Casimir inequalities for a spin-½ Heisenberg strip with four sites, one triangle, one pentagon and one pendant spin per cell

Each cell n ∈ ℤ has spins aₙ, bₙ, cₙ and dₙ of length ½ (ħ = 1), and

H = Σₙ [4 (aₙ·bₙ + bₙ·cₙ + bₙ·bₙ₊₁) + aₙ·dₙ + dₙ·aₙ₊₁ + dₙ·dₙ₊₁].

Bound the ground-state energy per cell, e, in exact rationals by adding angular momenta.

Bounds and percentage ranges are rounded outwards (lower ends down, upper ends up). The gap and percentages come from the printed bounds.

Averaged over n, let x = ⟨aₙ·bₙ⟩, y = ⟨aₙ·dₙ + dₙ·aₙ₊₁⟩/2, z = ⟨bₙ·cₙ⟩, u = ⟨bₙ·bₙ₊₁⟩ and v = ⟨dₙ·dₙ₊₁⟩, so that e = 4x + 2y + 4z + 4u + v. A block here is two groups of spins, with one coupling inside each and one between them. The pairs in a group of total length A add up to [A(A + 1) − Σs(s + 1)]/2, and groups of lengths A ≥ B have a scalar product in [−B(A + 1), AB]. A block's lowest level, averaged over its images under the lattice's symmetries, is a linear inequality on the means, and a linear program combines these.

Single bonds give x ≥ −3/4, y ≥ −3/4, z ≥ −3/4, u ≥ −3/4 and v ≥ −3/4, so e ≥ −3 − 3/2 − 3 − 3 − 3/4 = −45/4 = −11.25.

Blocks of three spins:
- b₁·(a₁ + c₁) ≥ −½×(1 + 1), so x + z ≥ −1 (the last optimum had −3/2).
- b₂·(b₁ + a₂) ≥ −½×(1 + 1), so x + u ≥ −1 (was −3/2).
- (d₁ + a₂ + d₂)² ≥ 3/4 (spin ½ or more) puts its three pairs' sum at or above (3/4 − 3×3/4)/2, so 2y + v ≥ −3/4 (was −9/4).
- b₁·(c₁ + b₂) ≥ −½×(1 + 1), so z + u ≥ −1 (was −3/2).
Then e = 2(x + z) + 2(x + u) + (2y + v) + 2(z + u) ≥ −2 − 2 − 3/4 − 2 = −27/4 = −6.75. An optimal point is x = −1/2, y = −1/8, z = −1/2, u = −1/2, v = −1/2.

Blocks of four spins:
- b₁·(a₁ + c₁ + b₂) ≥ −½×(3/2 + 1), so x + z + u ≥ −5/4 (was −3/2).
Then e = 4(x + z + u) + (2y + v) ≥ −5 − 3/4 = −23/4 = −5.75. An optimal point is x = −1/4, y = −1/2, z = −3/4, u = −1/4, v = 1/4. Such blocks of five or six gain nothing in x, y, z, u and v alone.

All two-group blocks of up to six among nine consecutive spins (ordered a₁, b₁, c₁, d₁, a₂, …), with 23 unknowns, stay at −23/4.

From above, take products of blocks in which two groups at full length are coupled to their least total spin. The projection theorem gives the moments, and a bond between blocks has their product. Periods of 1 and 2 cells were searched.
- Single spins, repeated every two cells: point a₁, c₁, b₂, d₂ up and b₁, d₁, a₂, c₂ down. Then x = −1/4, y = (2×1/4 − 2×1/4)/4 = 0, z = −1/4, u = −1/4 and v = −1/4, so e ≤ −13/4 = −3.25.
- Pairs, repeated every cell: couple b₁ with c₁ to a singlet, so that ⟨b₁·c₁⟩ = −3/4; likewise d₁ with a₂. Then x = 0, y = (−3/4 + 0)/2 = −3/8, z = −3/4, u = 0 and v = 0, so e ≤ −15/4 = −3.75.
- Up to five spins, repeated every cell: couple a₁ + c₁ (spin 1) with b₁ + d₁ (spin 1) to a singlet, so that, for example, ⟨a₁·b₁⟩ = −1/2. Then x = −1/2, y = (0 − 1/2)/2 = −1/4, z = −1/2, u = 0 and v = 0, so e ≤ −9/2 = −4.5.

Numerically, locally translation-invariant density matrices on 11 spins certify e ≥ −5.192 (0.9 s for the best cluster tried), and a matrix-product state of bond dimension 32 certifies e ≤ −5.042 (2 s). The gap between the rational bounds −23/4 and −9/2 is 1.25, about 25% of |e| ≈ 5.042. By the numerical bounds, the rational lower bound's own error is 44 to 57% of that gap.

The matrix-product state has x = −0.4336, y = −0.1007, z = −0.4782, u = −0.2075 and v = −0.3638 (uncertified). Its excess over −23/4 is the sum of each inequality's slack times its multiplier:

inequality | slack | multiplier | product
x + z + u ≥ −5/4 | 0.1307 | 4 | 0.5228
2y + v ≥ −3/4 | 0.1848 | 1 | 0.1848

These products, from the rounded means, add up to 0.7076.